A pentagon in the magnetic field B = 2.5

The vertices are (0, 0), (2, 0), (4, 1), (2, 3) and (0, 2). Bound the lowest eigenvalue λ₁ of the continuum (−i∇ − A)², with curl A = B and hard walls.

Bounds, including that on |A|, are rounded outwards (lower ones down, upper ones up). Percentages come from the printed bounds.

The flux is 2.5×8/2π = 3.18 quanta. Take A = B(0.1x − 0.6y + 0.6, 0.4x − 0.1y − 0.6).

corner | A/B | squared
(0, 0) | (0.6, −0.6) | 0.72
(2, 0) | (0.8, 0.2) | 0.68
(4, 1) | (0.4, 0.9) | 0.97
(2, 3) | (−1, −0.1) | 1.01
(0, 2) | (−0.6, −0.8) | 1

So |A| ≤ 1.01B, and by the triangle inequality no √λₙ moves faster than 1.01 per unit of B. If the bound so carried for level n exceeds Ritz value n − 1, Lehmann–Goerisch restores tight lower bounds below n. Each step thus spends at least one level. At B = 0, where Lehmann–Goerisch starts the chain from Liu's bound on a higher level, 2.5096 ≤ λ₁ ≤ 2.5097. Each row carries one bound to the next field, checks it against the Ritz value below it, and encloses λ₁ there.

at the old B | new B | carried bound | Ritz | λ₁
λ₂₁ ≥ 40.31 | 0.02 | (√40.31 − 0.0202)² ≥ 40.05 | λ₂₀ ≤ 39.26 | 2.509 to 2.510
λ₂₀ ≥ 38.87 | 0.12 | (√38.87 − 0.101)² ≥ 37.62 | λ₁₉ ≤ 36.66 | 2.511 to 2.512
λ₁₈ ≥ 35.82 | 0.18 | (√35.82 − 0.0606)² ≥ 35.09 | λ₁₇ ≤ 34.11 | 2.513 to 2.514
λ₁₇ ≥ 33.83 | 0.32 | (√33.83 − 0.1414)² ≥ 32.20 | λ₁₆ ≤ 31.56 | 2.522 to 2.523
λ₁₆ ≥ 31.34 | 0.42 | (√31.34 − 0.101)² ≥ 30.21 | λ₁₅ ≤ 29.87 | 2.531 to 2.532
λ₁₄ ≥ 29.20 | 0.7 | (√29.20 − 0.2828)² ≥ 26.22 | λ₁₃ ≤ 25.97 | 2.570 to 2.571
λ₁₃ ≥ 25.78 | 0.8 | (√25.78 − 0.101)² ≥ 24.76 | λ₁₂ ≤ 24.52 | 2.589 to 2.590
λ₁₂ ≥ 24.42 | 0.92 | (√24.42 − 0.1212)² ≥ 23.23 | λ₁₁ ≤ 23.10 | 2.615 to 2.616
λ₁₁ ≥ 22.87 | 1.12 | (√22.87 − 0.202)² ≥ 20.97 | λ₁₀ ≤ 20.76 | 2.665 to 2.666
λ₁₀ ≥ 20.68 | 1.2 | (√20.68 − 0.0808)² ≥ 19.95 | λ₉ ≤ 19.76 | 2.688 to 2.689
λ₉ ≥ 19.69 | 1.52 | (√19.69 − 0.3232)² ≥ 16.92 | λ₈ ≤ 16.73 | 2.794 to 2.795
λ₈ ≥ 16.69 | 1.66 | (√16.69 − 0.1414)² ≥ 15.55 | λ₇ ≤ 15.48 | 2.848 to 2.849
λ₇ ≥ 15.42 | 1.86 | (√15.42 − 0.202)² ≥ 13.87 | λ₆ ≤ 13.72 | 2.932 to 2.933
λ₆ ≥ 13.69 | 2.22 | (√13.69 − 0.3636)² ≥ 11.13 | λ₅ ≤ 11.04 | 3.106 to 3.107
λ₅ ≥ 11.01 | 2.38 | (√11.01 − 0.1616)² ≥ 9.963 | λ₄ ≤ 9.842 | 3.191 to 3.192
λ₄ ≥ 9.830 | 2.5 | (√9.830 − 0.1212)² ≥ 9.084 | λ₃ ≤ 7.416 | 3.25875 to 3.25879

After 16 steps with 511 quintic functions (2.9 s), 3.25875 ≤ λ₁ ≤ 3.25879, a width of 0.0053% of the magnetic shift, which is about 3.25879 − 2.5096 = 0.74919. Also 4.910 ≤ λ₂ ≤ 4.911 and 7.415 ≤ λ₃ ≤ 7.416. The Landau bound λ₁ ≥ B reaches 77% of λ₁, and the diamagnetic bound, which is the field-free 2.5096, reaches 77%. Uncertified, the field-free state has the position covariance C ≈ [0.320, 0.020; 0.020, 0.215], so its shift B² det C/tr C ≈ 0.799 in the best linear gauge is 1.07 times the true one.